Ground-state positivity for an Ising model with transverse fields on some sites on an open chain of four sites

Each site has a spin ½ with Pauli matrices X, Y, Z, and a string is a product of these. Without a trial state, bound ⟨O⟩ from below in every ground state, for
  (a) H = 2Z₁Z₂ + 3Z₂Z₃ + 2Z₃Z₄ − X₃
    O = −Z₂Z₃
  (b) H = Z₁Z₂ + Z₂Z₃ + Z₃Z₄ − 2X₂ − 4X₄
    O = −Z₃Z₄
  (c) H = Z₁Z₂ + Z₂Z₃ + Z₃Z₄ − 2X₂ − 2X₃
    O = X₂
  (d) H = −2Z₁Z₂ − 2Z₂Z₃ − 2Z₃Z₄ − X₁ − 4X₃ − X₄
    O = Z₃Z₄

Lower bounds are rounded down. Percentages come from the rounded numbers as printed.

(a) No operator A can lower a ground state's energy E₀, so ⟨A†[H, A]⟩ = ⟨A†(H − E₀)A⟩ ≥ 0. Write Re for the Hermitian part. Squares have nonnegative means in any state. A commutator with H has mean 0 in any eigenstate. Take
  A₁ = 3Y₃ + 3iZ₂X₃ + iZ₃
    [H, A₁] = −18iZ₂X₃ − 20Y₃ − 12iX₃Z₄ − 12Z₂Y₃Z₄ − 6iZ₃
    Re(A₁†[H, A₁]) = −120 − 114Z₂Z₃ − 72Z₃Z₄ − 72Z₂Z₄ + 38X₃ + 12Z₂X₃Z₄
  A₂ = 6 + 6Z₂Z₃ + 10Z₃Z₄ + 9Z₂Z₄ + 3iZ₂Y₃
    A₂†A₂ = 262 + 252Z₂Z₃ + 228Z₃Z₄ + 228Z₂Z₄ + 36X₃ + 60Z₂X₃Z₄
  i[H, Z₂Y₃]/2 = 3X₃ + 2Z₂X₃Z₄ + Z₂Z₃, whose mean is 0
Let W = 19Re(A₁†[H, A₁]) + 6A₂†A₂ − 306(i[H, Z₂Y₃]/2), and compare it with O term by term:
operator | coefficient in W | in 960·O
Z₂Z₃ | 19·(−114) + 6·252 − 306 = −960 | −960
Z₃Z₄ | 19·(−72) + 6·228 = 0 | 0
Z₂Z₄ | 19·(−72) + 6·228 = 0 | 0
X₃ | 19·38 + 6·36 − 306·3 = 20 | 0
Z₂X₃Z₄ | 19·12 + 6·60 − 306·2 = −24 | 0
1 | 19·(−120) + 6·262 = −708 | 0
So 960·O = W + 708 − 20X₃ + 24Z₂X₃Z₄. As ⟨W⟩ ≥ 0 and no string's mean exceeds 1 in size, ⟨O⟩ ≥ (708 − 20 − 24)/960 = 83/120 ≥ 0.6916.

Numerically (uncertified) the least mean is 0.981, of which the bound proves 70%.

(b) Take
  A₁ = Y₄ + iZ₄
    [H, A₁] = −2iZ₃X₄ − 8iZ₄ − 8Y₄
    Re(A₁†[H, A₁]) = −16 + 16X₄ − 2Z₃Z₄
  i[H, Z₃Y₄]/2 = X₄ + 4Z₃Z₄, whose mean is 0
Let W = 2Re(A₁†[H, A₁]) − 29(i[H, Z₃Y₄]/2):
operator | in W | in 120·O
Z₃Z₄ | 2·(−2) − 29·4 = −120 | −120
X₄ | 2·16 − 29 = 3 | 0
1 | 2·(−16) = −32 | 0
So 120·O = W + 32 − 3X₄. Thus ⟨O⟩ ≥ (32 − 3)/120 = 29/120 ≥ 0.2416.

Numerically the least mean is 0.243, of which the bound proves over 99%.

(c) Take
  A₁ = 3Z₁Z₂ − 2iZ₁Y₂
    [H, A₁] = −4X₂ − 4Z₁X₂Z₃ + 12iZ₁Y₂ − 8Z₁Z₂
    Re(A₁†[H, A₁]) = −48 − 8Z₁Z₂ − 8Z₂Z₃ + 52X₂
  A₂ = 2 + 4Z₂Z₃ − iZ₁Y₂ − 2iY₂Z₃
    A₂†A₂ = 25 + 16Z₂Z₃ − 8Z₁X₂Z₃ − 16X₂ + 4Z₁Z₃
  i[H, Z₁Y₂]/2 = X₂ + Z₁X₂Z₃ + 2Z₁Z₂, whose mean is 0
Let W = 2Re(A₁†[H, A₁]) + A₂†A₂ + 8(i[H, Z₁Y₂]/2):
operator | in W | in 96·O
X₂ | 2·52 − 16 + 8 = 96 | 96
Z₁Z₂ | 2·(−8) + 8·2 = 0 | 0
Z₂Z₃ | 2·(−8) + 16 = 0 | 0
Z₁X₂Z₃ | −8 + 8 = 0 | 0
Z₁Z₃ | 4 | 0
1 | 2·(−48) + 25 = −71 | 0
So 96·O = W + 71 − 4Z₁Z₃. Thus ⟨O⟩ ≥ (71 − 4)/96 = 67/96 ≥ 0.6979.

Numerically the least mean is 0.787, of which the bound proves 89%.

(d) Take
  A₁ = 10Y₄ − 4iZ₃X₄ + 9iZ₄
    [H, A₁] = 40iZ₃X₄ − 34Y₄ + 32Y₃X₄ − 20iZ₄
    Re(A₁†[H, A₁]) = −680 + 536Z₃Z₄ + 128X₃ + 506X₄ + 288Y₃Y₄
  A₂ = 7 − 2X₃ − 6X₄ − 3iZ₃Y₄
    A₂†A₂ = 98 − 28X₃ − 84X₄ + 24X₃X₄ + 12Y₃Y₄ − 36Z₃Z₄
  i[H, Y₃Z₄]/2 = −2Z₂X₃Z₄ − 2X₃ + 4Z₃Z₄ − Y₃Y₄, whose mean is 0
  i[H, Z₃Y₄]/2 = −2X₄ − 4Y₃Y₄ + Z₃Z₄, whose mean is 0
Let W = Re(A₁†[H, A₁]) + 4A₂†A₂ + (i[H, Y₃Z₄]/2) + 84(i[H, Z₃Y₄]/2):
operator | in W | in 480·O
Z₃Z₄ | 536 + 4·(−36) + 4 + 84 = 480 | 480
X₃ | 128 + 4·(−28) − 2 = 14 | 0
X₄ | 506 + 4·(−84) + 84·(−2) = 2 | 0
Y₃Y₄ | 288 + 4·12 − 1 + 84·(−4) = −1 | 0
X₃X₄ | 4·24 = 96 | 0
Z₂X₃Z₄ | −2 | 0
1 | −680 + 4·98 = −288 | 0
So 480·O = W + 288 − 14X₃ − 2X₄ + Y₃Y₄ − 96X₃X₄ + 2Z₂X₃Z₄. Thus ⟨O⟩ ≥ (288 − 14 − 2 − 1 − 96 − 2)/480 = 173/480 ≥ 0.3604.

Numerically the least mean is 0.548, of which the bound proves 66%.